Lower bounds from spin-reflection positivity for a heptagonal prism in the attractive Hubbard model

The 14 sites have one orbital each, and the 21 bonds are 1–2–…–7, 8–9–…–14, 1–7, 1–8, 2–9, 3–10, 4–11, 5–12, 6–13, 7–14 and 8–14. The Hamiltonian is H = −t Σ hᵢⱼ + U Σ nᵢ↑nᵢ↓, where hᵢⱼ = Σσ (c†ᵢσ cⱼσ + h.c.) hops along a bond. Here t = −1 and U = −2, so energies are in units of |t|.

E(N) is the lowest energy of this finite lattice model with N electrons. We certify E(4) and its even neighbours.

Bounds are rounded outwards (lower ones down, upper ones up), unless marked ≈. Differences and percentages come from the printed numbers, and errors marked < are rounded up.

Every multiplet of 4 electrons has a state with two of each spin. Its amplitudes form a 91×91 matrix W, indexed by the up and down occupations a and b. H acts as L(W) = TW + WT + D∘W, where T is the one-body operator for two spinless fermions, ∘ multiplies entries and D(a, b) = −2a·b. So D is minus a Gram matrix.

Replacing a Hermitian W by |W| can't raise that term and changes no other, so some lowest state has W₀ ⪰ 0 (Lieb). If W ≻ 0 and L(W) ⪰ eW, then E(4) tr(W₀W) = tr(W₀L(W)) ≥ e tr(W₀W). This matrix form of Barta's bound needs only 91×91 factorizations for 8,281 amplitudes. The one-electron levels are −2.802 (twice), −1.445 (twice), −0.802 (twice), 0.247 (twice), 0.555 (twice), 1, 2.247 (twice) and 3. W = 1 has L(W) = 2T − 4, so the lowest two give e ≈ 2×(−5.604) − 4 = −15.208. The best determinant found gives −11.77917 and a converged Lanczos vector −11.99208. Errors below are measured from the latter, as shares of the correlation energy between the two, 0.21291.

The matrix exp(−βT) is a number-projected BCS state, and multiplying its entries by exp(−gD), a Gutzwiller factor, keeps it positive. With tr W² = 1 and δ = 10⁻⁷ added to the diagonal, the largest e and the Rayleigh quotient bracket E(4) (a dash is below −100):

β | g = 0 | g = 0.05 | g = 0.1 | g = 0.2 | g = 0.3
0.3 | [−13.2, −8.9] | [−13.3, −8.6] | [−13.4, −8.3] | [−13.6, −7.7] | [−13.8, −7.2]
0.5 | [−12.62, −10.3] | [−12.71, −10.2] | [−12.81, −9.9] | [−13.0, −9.3] | [−13.2, −8.7]
0.7 | [−41, −11.10] | [−12.95, −11.02] | [−12.47, −10.8] | [−12.65, −10.4] | [−12.84, −9.8]
1.5 | [–, −11.82] | [−32, −11.88] | [−16.1, −11.915] | [−12.15, −11.83] | [−12.29, −11.53]
3 | [–, −11.79] | [−43, −11.88] | [−25, −11.938] | [−18.7, −11.951] | [−16.8, −11.79]
10 | [–, −11.77] | [–, −11.86] | [–, −11.921] | [–, −11.941] | [–, −11.80]

The best lower bound here, at β = 1.5 and g = 0.2, errs by 74%, and the best upper bound, at β = 3 and g = 0.2, by 19%. The latter state's own lower bound is worse than that of W = 1. Lanczos vectors grown from W = 1 needn't be positive, so δ is tuned for their lower bounds.

steps | least eigenvalue of W | δ | E(4) ≥ | error | E(4) ≤ | error
4 | −0.03 | 0.1 | −12.87 | 412% | −10.646 | 632%
8 | −0.01 | 0.1 | −12.30 | 145% | −11.977 | 7.1%
12 | −5×10⁻⁵ | 0.01 | −12.060 | 32% | −11.99205 | 0.014%
16 | 10⁻⁴ | 3×10⁻⁵ | −11.9948 | 1.3% | −11.99208 | <0.005%

After 38 Lanczos steps, W's eigenvalues begin 0.971, 0.094, 0.094, 0.086 and 0.069. With δ = 10⁻⁷ it proves −11.99209 ≤ E(4) ≤ −11.99208, in 0.02 s. Other sectors go the same way.

N | size of W | free electrons | E(N) ≥ | E(N) ≤ | E(N) − E(N − 2)
2 | 14 | −5.604 | −6.0106 | −6.0105 | –
4 | 91 | −11.208 | −11.9921 | −11.9920 | [−5.9816, −5.9814]
6 | 364 | −14.098 | −16.0361 | −16.0360 | [−4.0441, −4.0439]
8 | 1001 | −16.988 | −19.9187 | −19.9186 | [−3.8827, −3.8825]

So at N = 4 the next pair costs 1.9373 to 1.9377 more than the last, against 2.714 for free electrons.